An acceptor in a spherical valence band under uniaxial strain

The Luttinger parameters are γ₁ = 1 and γ₂ = γ₃ = 0.2. With spin-3/2 matrices J, in effective atomic units, H = 0.75p² − 0.2(p·J)² + 0.05J_z² − 1/r. Enclose E, the lowest level with F_z = L_z + J_z = 1/2 and even parity, in the 3D continuum.

Bounds are rounded outwards (lower ones down, upper ones up). Gaps and percentages come from the printed numbers.

The bands' inverse masses are 0.6 and 1.4. At p = 0 the states J_z = 3/2, 1/2, −1/2, −3/2 have energies 0.1125, 0.0125, 0.0125 and 0.1125, so the lowest edge is E₀ = 0.0125. The kinetic energy is ½p·Gp for a 12×12 matrix G, whose symmetric choice has eigenvalues 0.2 (×4), 1.2 (×6) and 2 (×2). The momenta commute, so 0.4iε_abc J_c can be added to G_ab for free, which makes them 0.6 (×10) and 3 (×2).

The kinetic energy is at least 0.3p², and the sector's lowest Coulomb level has n = 1, so E ≥ −1/(2·0.6·1²) + 0.0125 ≥ −0.8209. From above, the trial function e^(−λr) with nℓ, m, spin = 1s, 0, 1/2 has ⟨H⟩ = 0.5λ² − λ + 0.0125, and λ = 1 gives E ≤ −0.4875.

To prove E ≥ ε, show that H − ε has no negative eigenvalue. For a share t of the kinetic energy, write H − ε = [t(p² + λ²)/2 − 1/r] + W. The bracket is diagonal in the Sturmians, which are Coulomb functions with the common exponent λ and ⟨1/r⟩ = 1. Its entries are tλn − 1, with n = radial nodes + ℓ + 1, so only the first few are negative. W is a sum of squares ‖Xψ‖². Projecting each Xψ on a few Sturmians can only lower it, and leaves a finite matrix (Bazley–Fox).

Take t = 0.59, λ = 1.45 and ε = −0.6078, so that W = ½p·(G − 0.59)p + diag(0.1000625, 0.0000625, 0.0000625, 0.1000625). Drop the last term, which is positive. Let c₁ to c₇ be ψ's coefficients on (nℓ, m, spin) = (1s, 0, 1/2), (2s, 0, 1/2), (3s, 0, 1/2), (3d, 2, −3/2), (3d, 1, −1/2), (3d, 0, 1/2), (3d, −1, 3/2). The bracket is nonnegative on all others, and on these it gives
  −0.1445c₁² + 0.711c₂² + 1.5665c₃² + 1.5665c₄² + 1.5665c₅² + 1.5665c₆² + 1.5665c₇².
Projected on n ≤ 2, the term in p·(G − t)p adds
  0.2229(c₁ − (√3/3)c₃ + (80√3/123)c₄ − (40√6/123)c₆ + (80√3/123)c₇)²
  + 0.5943(c₄ − 0.8452c₅ + 0.6817c₆ − 0.4760c₇)²
  + 0.01773(c₅ − 0.7211c₆ + 0.6784c₇)²
  + 0.01542(c₆ − 0.5534c₇)²
  + 0.01175(c₇)².
The sum has the diagonal 0.0784, 0.711, 1.64, 2.44, 2.01, 2.01, 2.01. Eliminating c₇ down to c₁ gives the pivots 2.01, 1.93, 1.93, 2.31, 1.62, 0.711, 0.0049. With no negative pivots, E ≥ −0.6078.

Now every square is projected on n ≤ N + 1 and ℓ ≤ max ℓ + 1. The upper bound is Rayleigh–Ritz's on n ≤ N, with its own λ, and both are checked in interval arithmetic.
N | max ℓ | functions | λ | t | lower | upper | gap/binding | seconds, given λ
1 | 0 | 1 | 1.4 | 0.598 | −0.606 | −0.487 | 0.21 | 0.05
2 | 1 | 2 | 1.4 | 0.59 | −0.586 | −0.487 | 0.17 | 0.07
3 | 2 | 7 | 1.4 | 0.59 | −0.5757 | −0.5587 | 0.029 | 0.06
5 | 4 | 21 | 1.4 | 0.59 | −0.5707 | −0.56705 | 0.0063 | 0.07
7 | 5 | 39 | 1.4 | 0.59 | −0.5692 | −0.56756 | 0.0028 | 0.08
10 | 6 | 82 | 1.4 | 0.59 | −0.56838 | −0.567772 | 0.0010 | 0.09
14 | 7 | 134 | 1.4 | 0.59 | −0.56807 | −0.567819 | 4.3e-4 | 0.1
20 | 8 | 260 | 1.4 | 0.59 | −0.567920 | −0.567829 | 1.6e-4 | 0.3
28 | 10 | 468 | 1.4 | 0.59 | −0.567867 | −0.567831 | 6.2e-5 | 0.6
34 | 12 | 682 | 1.4 | 0.59 | −0.567852 | −0.567831 | 3.6e-5 | 2
The binding energy obeys 0.580331 ≤ E₀ − E ≤ 0.580352, and relative gaps use its lower end. The earlier lower bounds fall short of the best upper one by 44% (heaviest mass) and 6.9% (the worked projection).

Keeping only the lowest angular momenta, at N = 20 and the same λ, with t searched afresh:
max ℓ | its weight in ψ at N = 34 (uncertified) | lower | upper
0 | 0.93962 | −0.5733 | −0.487
2 | 0.06037 | −0.567920 | −0.567824
4 | 4.1e-6 | −0.567920 | −0.567829
6 | 2.4e-10 | −0.567920 | −0.567829

The best Ritz function's moments (uncertified), with the first trial's in brackets, are ⟨1/r⟩ ≈ 1.17 (1.00), ⟨r⟩ ≈ 1.31 (1.50), ⟨p²⟩ ≈ 1.55 (1.00), ⟨J_z⟩ ≈ 0.476 (0.500) and ⟨J_z²⟩ ≈ 0.343 (0.250).

Other levels, bounded the same way:
sector | level | lower | upper | level − E ≥ | ≤
F_z = 3/2, even | 1 | −0.47912 | −0.47906 | 0.08871 | 0.08880
F_z = 3/2, odd | 1 | −0.15241 | −0.15240 | 0.41542 | 0.41546
F_z = 1/2, odd | 1 | −0.15859 | −0.15858 | 0.40924 | 0.40928

The sector's lowest level of H + gJ_z² is concave in g, and its slope is the mean ⟨J_z²⟩. So the chords between lower bounds at ±g and E ≤ −0.567831 enclose that mean.
g | lower at g | lower at −g | mean ≥ | ≤
0.01 | −0.564438 | −0.571297 | 0.3393 | 0.3466
0.002 | −0.567167 | −0.568538 | 0.332 | 0.354
0.0002 | −0.567783 | −0.567921 | 0.24 | 0.45